Driven two-mode Jaynes–Cummings model: sixth level of a sector

A doublet (σz = ±1, σ₊ = σ₋† = |↑⟩⟨↓|) couples to untruncated oscillators a and b. In units of a's quantum,
H = a†a + b†b + 1.5σz + 0.3(abσ₊ + a†b†σ₋) + 0.5(σ₊ + σ₋).
Enclose the sixth-lowest eigenvalue E among the states that H connects to |0,1,↓⟩ (no quanta in a, one in b).

Bounds are rounded outwards (lower ones down, upper ones up). Gaps come from the printed numbers.

abσ₊ annihilates |0,1,↓⟩, and σ₊ and a†b†σ₋ alternately generate |0,1,↓⟩, |0,1,↑⟩, |1,2,↓⟩, |1,2,↑⟩, |2,3,↓⟩, …. In this chain d(n) = ⟨n|H|n⟩ and β(n) = ⟨n−1|H|n⟩², counting sites from 0.
|j,j+1,↓⟩: d(2j) = j + (j+1) − 1.5 = 2j − 0.5, β(2j) = 0.09j(j+1).
|j,j+1,↑⟩: d(2j+1) = j + (j+1) + 1.5 = 2j + 2.5, β(2j+1) = 0.25.
Thus d = −0.5, 2.5, 1.5, 4.5, 3.5, 6.5, 5.5, 8.5, … and β = 0, 0.25, 0.18, 0.25, 0.54, 0.25, 1.08, 0.25, ….

For any weight q > 0, a link can lower the energy by at most qψ(n)² + (β/q)ψ(n−1)², by a completed square. So H ≥ diag R, with R(n) = d(n) − q(n) − β(n+1)/q(n+1) and q(0) = 0. For the tail, q(2j) = 0.4(j+1) and q(2j+1) = 2.5 give, for n ≥ 1,
R(2j) = 2j − 0.5 − 0.4(j+1) − 0.1 = 1.6j − 1,
R(2j+1) = 2j + 2.5 − 2.5 − 0.225(j+1) = 1.775j − 0.225.
Beyond site 8, R(n) ≥ R(9) = 6.875 ≥ x = 4.996, so there the pivots of H − x, eliminated inwards by p(n) = d(n) − x − β(n+1)/p(n+1), are at least q(n). From q(9) = 2.5, rounding down:
p(8): 2.504 − 0.25/2.5 → 2.404
p(7): 3.504 − 1.8/2.404 → 2.755
p(6): 0.504 − 0.25/2.755 → 0.413
p(5): 1.504 − 1.08/0.413 → −1.112
p(4): −1.496 + 0.25/1.112 → −1.272
p(3): −0.496 + 0.54/1.272 → −0.072
p(2): −3.496 + 0.25/0.072 → −0.024
p(1): −2.496 + 0.18/0.024 → 5.004
p(0): −5.496 − 0.25/5.004 → −5.546
With five negative pivots, Sylvester's law of inertia allows at most five levels below x, so E ≥ 4.996.

Cutting the chain after site 8 can only raise each level (Ritz). At x = 4.999, rounding up:
p(8): 2.501 → 2.501
p(7): 3.501 − 1.8/2.501 → 2.782
p(6): 0.501 − 0.25/2.782 → 0.412
p(5): 1.501 − 1.08/0.412 → −1.12
p(4): −1.499 + 0.25/1.12 → −1.275
p(3): −0.499 + 0.54/1.275 → −0.075
p(2): −3.499 + 0.25/0.075 → −0.165
p(1): −2.499 + 0.18/0.165 → −1.408
p(0): −5.499 + 0.25/1.408 → −5.321
Six are negative, so E < 4.999.

Likewise, with more digits and enough sites to converge, for levels 1 to 7:
level | uncoupled | lower | upper
1 | −0.5 | −0.5835 | −0.5834
2 | 1.5 | 1.2831 | 1.2832
3 | 2.5 | 2.7029 | 2.7030
4 | 3.5 | 3.0823 | 3.0824
5 | 4.5 | 4.7508 | 4.7509
6 | 5.5 | 4.9971 | 4.9972
7 | 6.5 | 6.5176 | 6.5177
Levels 5 and 6 stay at least 0.246 apart.

Levels 5 to 7 have the mean spacing D ≈ 0.883. Each row is a separate certificate, whose pivots keep more digits than the worked ones.
last site kept | lower (pivots) | upper (chain cut there) | gap/D | time
5 | 3.80 (tail) | 6.59 | 3.2 | 3 ms
6 | 4.995 | 5.022 | 0.031 | 2 ms
7 | 4.9958 | 5.0017 | 0.0067 | 3 ms
8 | 4.99708 | 4.99731 | 2.6e-4 | 2 ms
10 | 4.99719666 | 4.99719699 | 3.7e-7 | 3 ms
11 | 4.997196854 | 4.997196878 | 2.7e-8 | 4 ms
(tail): set by the least R further out.

The uncertified eigenvector's largest weights are 54% on |1,2,↑⟩, 23% on |3,4,↓⟩ and 18% on |2,3,↓⟩, with ⟨a†a⟩ ≈ 1.69, ⟨b†b⟩ ≈ 2.69 and ⟨σz⟩ ≈ 0.160.